Tsirelson's bound for a Bell operator with 5 + 3 observables

Hermitian operators Aᵢ on one system and Bⱼ on another all square to 1. Let E₀ be the least mean of H over all such operators and all states. Does the bound for numbers ±1 still hold?
  (a) H = A₁(B₁ + B₂ + B₃) + A₂(B₁ + B₂ + B₃) + A₃(B₁ − B₂ − B₃) + A₄(B₁ + B₂ − B₃) + A₅(B₂ − B₃)
  (b) H = A₁(2B₁ + 2B₂ + B₃) + A₂(2B₁ − 2B₂ − 2B₃) + A₃(B₁ + 2B₂ + 2B₃) + A₄(2B₁ − B₂ − B₃) + A₅(2B₂ + B₃)
  (c) H = A₁(B₁ + B₂ + 2B₃) + A₂(B₁ + 2B₂ − 2B₃) + A₃(B₁ − 2B₂ + B₃) + A₄(2B₁ + B₂ + 2B₃) + A₅(B₂ + 2B₃)
  (d) H = A₁(B₁ + 2B₂ + B₃) + A₂(B₁ − 2B₂ + B₃) + A₃(B₁ − 2B₂ + 2B₃) + A₄(B₁ + B₂ + 2B₃) + A₅(2B₂ − B₃)

Bounds are rounded outwards (lower ones down, upper ones up). Percentages come from the rounded numbers as printed.

(a) Write H = Σ AᵢCᵢ. With numbers ±1, the best A's give −Σ|Cᵢ|, and B₁ = 1 loses nothing. The signs of the B's give Σ|Cᵢ| = 8 for +++, 8 for ++−, 6 for +−+, 6 for +−−. So classically H ≥ −8.

For operators, with braces for anticommutators,
  C₁² = 3 + {B₁, B₂} + {B₁, B₃} + {B₂, B₃}
  C₂² = 3 + {B₁, B₂} + {B₁, B₃} + {B₂, B₃}
  C₃² = 3 − {B₁, B₂} − {B₁, B₃} + {B₂, B₃}
  C₄² = 3 + {B₁, B₂} − {B₁, B₃} − {B₂, B₃}
  C₅² = 2 − {B₂, B₃}
Weights are chosen roughly in proportion to 1/√⟨Cᵢ²⟩ at a numerical minimum of ⟨H⟩. The anticommutators cancel or fit into squares: W = 3C₁² + 3C₂² + 5C₃² + 3C₄² + 6C₅² = 54 + 4{B₁, B₂} − 2{B₁, B₃} + 2{B₂, B₃} = 63 − [(2B₁ − 2B₂ + B₃)²] ≤ 63. As ⟨AᵢCᵢ⟩² ≤ ⟨Cᵢ²⟩, Cauchy–Schwarz gives ⟨H⟩² ≤ (1/3 + 1/3 + 1/5 + 1/3 + 1/6)·63 = 861/10, and E₀ ≥ −9.2791.

In a singlet, spin components along unit vectors a and b have the mean product −a·b, so an Aᵢ along Cᵢ gives minus its length. With Pauli matrices Z and X, take B₁ = Z, B₂ = (12/13)Z + (5/13)X, B₃ = X. Then
  C₁ = (25/13)Z + (18/13)X, of length √949/13
  C₂ = (25/13)Z + (18/13)X, of length √949/13
  C₃ = (1/13)Z − (18/13)X, of length 5√13/13
  C₄ = (25/13)Z − (8/13)X, of length √689/13
  C₅ = (12/13)Z − (8/13)X, of length 4√13/13
and ⟨H⟩ ≤ −9.2546, which breaks the classical bound.

Hence −9.2791 ≤ E₀ ≤ −9.2546, a gap of 2.0% of the trial state's violation of the classical bound (9.2546 − 8 = 1.2546).

(b) The signs of the B's give Σ|Cᵢ| = 15 for +++, 9 for ++−, 7 for +−+, 17 for +−−. So classically H ≥ −17.

For operators,
  C₁² = 9 + 4{B₁, B₂} + 2{B₁, B₃} + 2{B₂, B₃}
  C₂² = 12 − 4{B₁, B₂} − 4{B₁, B₃} + 4{B₂, B₃}
  C₃² = 9 + 2{B₁, B₂} + 2{B₁, B₃} + 4{B₂, B₃}
  C₄² = 6 − 2{B₁, B₂} − 2{B₁, B₃} + {B₂, B₃}
  C₅² = 5 + 2{B₂, B₃}
Then W = 6C₁² + 4C₂² + 5C₃² + 6C₄² + 6C₅² = 213 + 6{B₁, B₂} − 6{B₁, B₃} + 66{B₂, B₃} = 346 − [(B₁ − 6B₂ + 6B₃)² + 30(B₂ − B₃)²] ≤ 346. So ⟨H⟩² ≤ (1/6 + 1/4 + 1/5 + 1/6 + 1/6)·346 = 3287/10, and E₀ ≥ −18.1301.

Take B₁ = Z, B₂ = X, B₃ = X. Then
  C₁ = 2Z + 3X, of length √13
  C₂ = 2Z − 4X, of length 2√5
  C₃ = Z + 4X, of length √17
  C₄ = 2Z − 2X, of length 2√2
  C₅ = 3X, of length 3
and ⟨H⟩ = −3 − 2√2 − 2√5 − √13 − √17 ≤ −18.0292, which breaks the classical bound.

Hence −18.1301 ≤ E₀ ≤ −18.0292, a gap of 9.8% of the trial state's violation of the classical bound (18.0292 − 17 = 1.0292).

(c) The signs of the B's give Σ|Cᵢ| = 13 for +++, 9 for ++−, 13 for +−+, 9 for +−−. So classically H ≥ −13.

For operators,
  C₁² = 6 + {B₁, B₂} + 2{B₁, B₃} + 2{B₂, B₃}
  C₂² = 9 + 2{B₁, B₂} − 2{B₁, B₃} − 4{B₂, B₃}
  C₃² = 6 − 2{B₁, B₂} + {B₁, B₃} − 2{B₂, B₃}
  C₄² = 9 + 2{B₁, B₂} + 4{B₁, B₃} + 2{B₂, B₃}
  C₅² = 5 + 2{B₂, B₃}
Then W = 4C₁² + 5C₂² + 6C₃² + 3C₄² + 5C₅² = 157 + 8{B₁, B₂} + 16{B₁, B₃} − 8{B₂, B₃} = 193 − [4(−2B₁ + B₂ + 2B₃)²] ≤ 193. So ⟨H⟩² ≤ (1/4 + 1/5 + 1/6 + 1/3 + 1/5)·193 = 4439/20, and E₀ ≥ −14.8980.

Take B₁ = Z, B₂ = (3/5)Z + (4/5)X, B₃ = (4/5)Z − (3/5)X. Then
  C₁ = (16/5)Z − (2/5)X, of length 2√65/5
  C₂ = (3/5)Z + (14/5)X, of length √205/5
  C₃ = (3/5)Z − (11/5)X, of length √130/5
  C₄ = (21/5)Z − (2/5)X, of length √445/5
  C₅ = (11/5)Z − (2/5)X, of length √5
and ⟨H⟩ ≤ −14.8238, which breaks the classical bound.

Hence −14.8980 ≤ E₀ ≤ −14.8238, a gap of 4.1% of the trial state's violation of the classical bound (14.8238 − 13 = 1.8238).

(d) The signs of the B's give Σ|Cᵢ| = 10 for +++, 10 for ++−, 14 for +−+, 8 for +−−. So classically H ≥ −14.

For operators,
  C₁² = 6 + 2{B₁, B₂} + {B₁, B₃} + 2{B₂, B₃}
  C₂² = 6 − 2{B₁, B₂} + {B₁, B₃} − 2{B₂, B₃}
  C₃² = 9 − 2{B₁, B₂} + 2{B₁, B₃} − 4{B₂, B₃}
  C₄² = 6 + {B₁, B₂} + 2{B₁, B₃} + 2{B₂, B₃}
  C₅² = 5 − 2{B₂, B₃}
Then W = 4C₁² + 2C₂² + 2C₃² + 3C₄² + 3C₅² = 87 + 3{B₁, B₂} + 16{B₁, B₃} − 4{B₂, B₃} = 121 − [(−3B₁ + B₂ + 4B₃)² + 4(B₁ − B₃)²] ≤ 121. So ⟨H⟩² ≤ (1/4 + 1/2 + 1/2 + 1/3 + 1/3)·121 = 2783/12, and E₀ ≥ −11√69/6 ≥ −15.2289.

Take B₁ = Z, B₂ = −(1/2)Z − (√3/2)X, B₃ = Z. Then
  C₁ = Z − √3 X, of length 2
  C₂ = 3Z + √3 X, of length 2√3
  C₃ = 4Z + √3 X, of length √19
  C₄ = (5/2)Z − (√3/2)X, of length √7
  C₅ = −2Z − √3 X, of length √7
and ⟨H⟩ = −2 − 2√3 − 2√7 − √19 ≤ −15.1145, which breaks the classical bound.

Hence −15.2289 ≤ E₀ ≤ −15.1145, a gap of 10% of the trial state's violation of the classical bound (15.1145 − 14 = 1.1145).